Seven quantum particles joined as a network of 13 bonds: bounds from springs

Seven distinguishable particles of mass 1 move in the three-dimensional continuum at zero total momentum. They are bonded along 12, 14, 16, 17, 23, 24, 25, 26, 27, 34, 35, 36, 37, and H = Σpᵢ²/2mᵢ + Σ_bonds v(r), with ħ = 1. Bound the ground-state energy E for v = ln r and v = r.

Bounds are rounded outwards (lower ones down, upper ones up), and the constants in their formulas in the safe direction. Percentages come from the printed numbers.

If the kinetic energy is at least Σap², with each p conjugate to its bond, then E is at least the sum of the lowest levels e(a) of ap² + v. The naive split divides each particle's 1/2m equally among its bonds. Any springs kr²/2 on the bonds give a split that wastes nothing: if their ground state has ⟨r²⟩ = (3/2)D on a bond, then a = kD²/2 and p = Σₗ⟨rₗ·r⟩pₗ/⟨r²⟩ (optimized Hall–Post). In the tables D, a and e are rounded down in turn, and sums count each bond of a row. For k = 1 the normal modes' z = ω² solve (z − 3)²(z − 7)(z³ − 13z² + 51z − 57) = 0, and are 1.91, 3, 3, 4.57, 6.51, 7, so Σω = ΣD ≈ 12.18.
bonds | naive a | D | a
12 | 1/8 + 1/12 = 5/24 | 0.84407 | 0.35622
14, 16, 17 | 1/8 + 1/6 = 7/24 | 0.97448 | 0.47480
23 | 1/12 + 1/10 = 11/60 | 0.79156 | 0.31328
24, 26, 27 | 1/12 + 1/6 = 1/4 | 0.90793 | 0.41216
25 | 1/12 + 1/4 = 1/3 | 1.02333 | 0.52360
34, 36, 37 | 1/10 + 1/6 = 4/15 | 0.94672 | 0.44813
35 | 1/10 + 1/4 = 7/20 | 1.03738 | 0.53807

For v = ln r, scaling gives e(a) ≥ 1.04433 + (ln a)/2. The best springs obey k ∝ 1/D, solved by iteration (0.05 s) and rounded.
bond | naive e | e at k = 1 | tuned k | D | a | e
12 | 0.2600 | 0.5282 | 0.93 | 0.90940 | 0.38455 | 0.5664
14 (×3) | 0.4282 | 0.6718 | 0.79 | 1.07693 | 0.45811 | 0.6540
23 | 0.1961 | 0.4640 | 1 | 0.84810 | 0.35963 | 0.5329
24 (×3) | 0.3511 | 0.6011 | 0.86 | 0.98614 | 0.41816 | 0.6083
25 | 0.4950 | 0.7208 | 0.71 | 1.18927 | 0.50209 | 0.6998
34 (×3) | 0.3834 | 0.6429 | 0.82 | 1.03874 | 0.44238 | 0.6365
35 | 0.5194 | 0.7344 | 0.7 | 1.21107 | 0.51334 | 0.7109
Summing over bonds gives E ≥ 4.9586 (naive), 8.1948 (k = 1) and 8.2064 (tuned k). Parabolas α + 0.616 kr²/2 that touch v lie above it, so envelope theory gives Σα + (3/2)Σω ≤ −2.0873 + 16.5569 × √0.616, and E ≤ 10.9075. A Gaussian with variances sD has ⟨H⟩ ≤ 4.1393/s + 6.5 ln s + 4.9425, so E ≤ 8.5093 at s = 0.637. Write it as exp(−ρ²/4s). Any function of this hyperradius ρ sees at most −0.91985∇² + 13 ln ρ − 13.477 in 18 dimensions, the operator that reproduces those terms, so E ≤ 8.4495.
Thus 8.2064 ≤ E ≤ 8.4495. Relative to ⟨T⟩ = 6.5, the three splits fall short by 54%, 3.9% and 3.7%, and the envelope misses by 38%. Tuning the springs closes 5% of the gap left at k = 1.

For v = r, scaling gives e(a) ≥ 2.3381 a^(1/3). The best springs obey k ∝ 1/√D, solved by iteration (0.06 s) and rounded.
bond | naive e | e at k = 1 | tuned k | D | a | e
12 | 1.386 | 1.65743 | 0.97 | 0.87454 | 0.37093 | 1.67993
14 (×3) | 1.550 | 1.82403 | 0.89 | 1.02329 | 0.46596 | 1.81264
23 | 1.328 | 1.58796 | 1 | 0.81739 | 0.33406 | 1.62232
24 (×3) | 1.472 | 1.74000 | 0.93 | 0.94449 | 0.41480 | 1.74371
25 | 1.621 | 1.88450 | 0.87 | 1.08925 | 0.51611 | 1.87547
34 (×3) | 1.504 | 1.78922 | 0.91 | 0.98961 | 0.44559 | 1.78583
35 | 1.647 | 1.90170 | 0.86 | 1.10746 | 0.52738 | 1.88902
Summing over bonds gives E ≥ 19.560 (naive), 23.09134 (k = 1) and 23.09328 (tuned k). Parabolas α + 0.873 kr²/2 that touch v lie above it, so envelope theory gives Σα + (3/2)Σω ≤ 8.154 + 17.453 × √0.873, and E ≤ 24.462. A Gaussian with variances sD has ⟨H⟩ ≤ 4.3631/s + 20.538 √s, so E ≤ 23.160 at s = 0.565. Functions of its hyperradius see at most −0.96958∇² + 4.9086 ρ in 18 dimensions, so E ≤ 23.146.
Thus 23.09328 ≤ E ≤ 23.146. Relative to the best upper bound, the three splits fall short by 15%, 0.24% and 0.23%, and the envelope misses by 5.7%. Tuning the springs closes 4% of the gap left at k = 1.